Quantum Max Cut on a graph with 8 vertices and 15 edges

On 8 qubits, hᵢⱼ = (1 − SWAPᵢⱼ)/2 projects on a singlet. Bound the top eigenvalue λ of Σ hᵢⱼ over the 15 edges 1–2, 1–3, 1–4, 2–3, 2–4, 3–4, 4–5, 4–6, 4–7, 5–6, 5–7, 5–8, 6–7, 6–8, 7–8.

Bounds are rounded outwards (lower ones down, upper ones up). Percentages come from the printed bounds, and the share of λ that the matching achieves is rounded down.

Any state's score bounds λ from below. A maximum cut, {1,4,7,8} | {2,3,5,6}, misses 1–4, 2–3, 4–7, 5–6, 7–8, and scores 10/2 as a product state. Singlets on the matching 1–4, 2–3, 5–8, 6–7 leave 1/4 on the other edges, and score 4 + 11/4 = 6.75.

From above, a star of d edges has Σh ≤ (d+1)/2, so the positive parts of 2⟨h⟩ − 1 form a fractional matching. Its dual, yᵢ + yⱼ ≥ 1 with y = 1/2 on every vertex, gives λ ≤ (15 + 4)/2 = 9.5.

Squares of Hermitian operators are nonnegative, and expand by h² = h and {hᵢⱼ, hᵢₖ} = (hᵢⱼ + hᵢₖ − hⱼₖ)/2. Images are under the 36 symmetries generated by (6 7), (5 6), (2 3) and (1 2).
  (6 − 3(h₁₄ + h₂₄ + h₃₄) − (h₄₅ + h₄₆ + h₄₇))² ≤ 36 − 13.5(h₁₄ + h₂₄ + h₃₄) − 5.5(h₄₅ + h₄₆ + h₄₇) − 4.5(h₁₂ + h₁₃ + h₂₃) − 0.5(h₅₆ + h₅₇ + h₆₇) (non-edges dropped), weight 68
  (10 − 5h₄₅ − 6(h₅₆ + h₅₇ + h₅₈))² = 100 − 30h₄₅ − 33(h₅₆ + h₅₇ + h₅₈) − 15(h₄₆ + h₄₇ + h₄₈) − 18(h₆₇ + h₆₈ + h₇₈), weight 9, 3 images
  (8 − 5(h₅₈ + h₆₈ + h₇₈))² = 64 − 30(h₅₈ + h₆₈ + h₇₈) − 12.5(h₅₆ + h₅₇ + h₆₇), weight 10
  (3 − 2(h₁₂ + h₁₃ + h₂₃))² = 9 − 6(h₁₂ + h₁₃ + h₂₃), weight 102
The weighted sum is ≥ 0, with constant 68×36 + 3×9×100 + 10×64 + 102×9 = 6706. Dropping non-edges, each coefficient of −h should reach 918:
  1–2, 1–3, 2–3: 68×4.5 + 102×6 = 918
  1–4, 2–4, 3–4: 68×13.5 = 918
  4–5, 4–6, 4–7: 68×5.5 + 9×30 + 2×9×15 = 914, short by 4 each
  5–6, 5–7, 6–7: 68×0.5 + 2×9×33 + 9×18 + 10×12.5 = 915, short by 3 each
  5–8, 6–8, 7–8: 9×33 + 2×9×18 + 10×30 = 921
Since h ≤ 1, λ ≤ (6706 + 21)/918 < 7.3279.

Diagonalization certifies 6.86602 ≤ λ ≤ 6.86603. Measured from the lower end, the stars are 38% off and these squares 6.7%. At level k of a hierarchy, a semidefinite program finds the best sum of squares of degree-k polynomials in Paulis or swaps:
  Pauli level 1 (8 moments): λ ≤ 7.8751, 15% off
  swap level 1 (31 moments): λ ≤ 6.9380, 1.0% off
  Pauli level 2 (31 moments, 0.1 s): λ ≤ 6.8736, 0.11% off
  swap level 1 plus products of two edges (51 moments, 0.2 s): λ ≤ 6.86603, <0.001% off

Uncertified ⟨h⟩ at swap level 1 (in brackets, one of several top eigenstates, symmetrized), for one edge of each symmetry class: 0.50 (0.50) on 1–2, 0.46 (0.48) on 1–4, 0.38 (0.33) on 4–5, 0.50 (0.50) on 5–6, 0.48 (0.48) on 5–8. The relaxation puts 4.090 on the 10 pairs within {4…8}, where a total spin ≥ 1/2 allows (5 − 1)(5 + 3)/8 = 4. That constraint alone gives 6.8870, closing 71% of the gap. Summed before rounding, the relaxation puts 4.053 on 4–5, 4–6, 4–7, 5–6, 5–7, 5–8, 6–7, 6–8, 7–8, whose top eigenvalue is ≈ 4.000. That constraint alone gives 6.9262, closing 16% of the gap.

Total spin 4 scores 0. For each lower total spin S, the top eigenvalue, and its bound from swap level 1 with ⟨hS²⟩ = S(S+1)⟨h⟩ imposed:
  S = 3, irrep [7,1], dimension 8 − 1 = 7: x/2 ≈ 3.581, where x² − 8x + 6 = 0; bound 3.582
  S = 2, irrep [6,2], dimension 28 − 8 = 20: x/2 ≈ 5.447, where x⁴ − 24x³ + 194x² − 612x + 588 = 0; bound 5.471
  S = 1, irrep [5,3], dimension 56 − 28 = 28: x/2 ≈ 6.473, where x³ − 30x² + 292x − 922 = 0; bound 6.596
  S = 0, irrep [4,4], dimension 70 − 56 = 14: x/2 ≈ 6.866, where x² − 24x + 141 = 0; bound 6.867
Only S = 0 has a bound reaching λ.

By the printed squares alone, the matching achieves 6.75/7.3279 ≥ 92.1% of λ.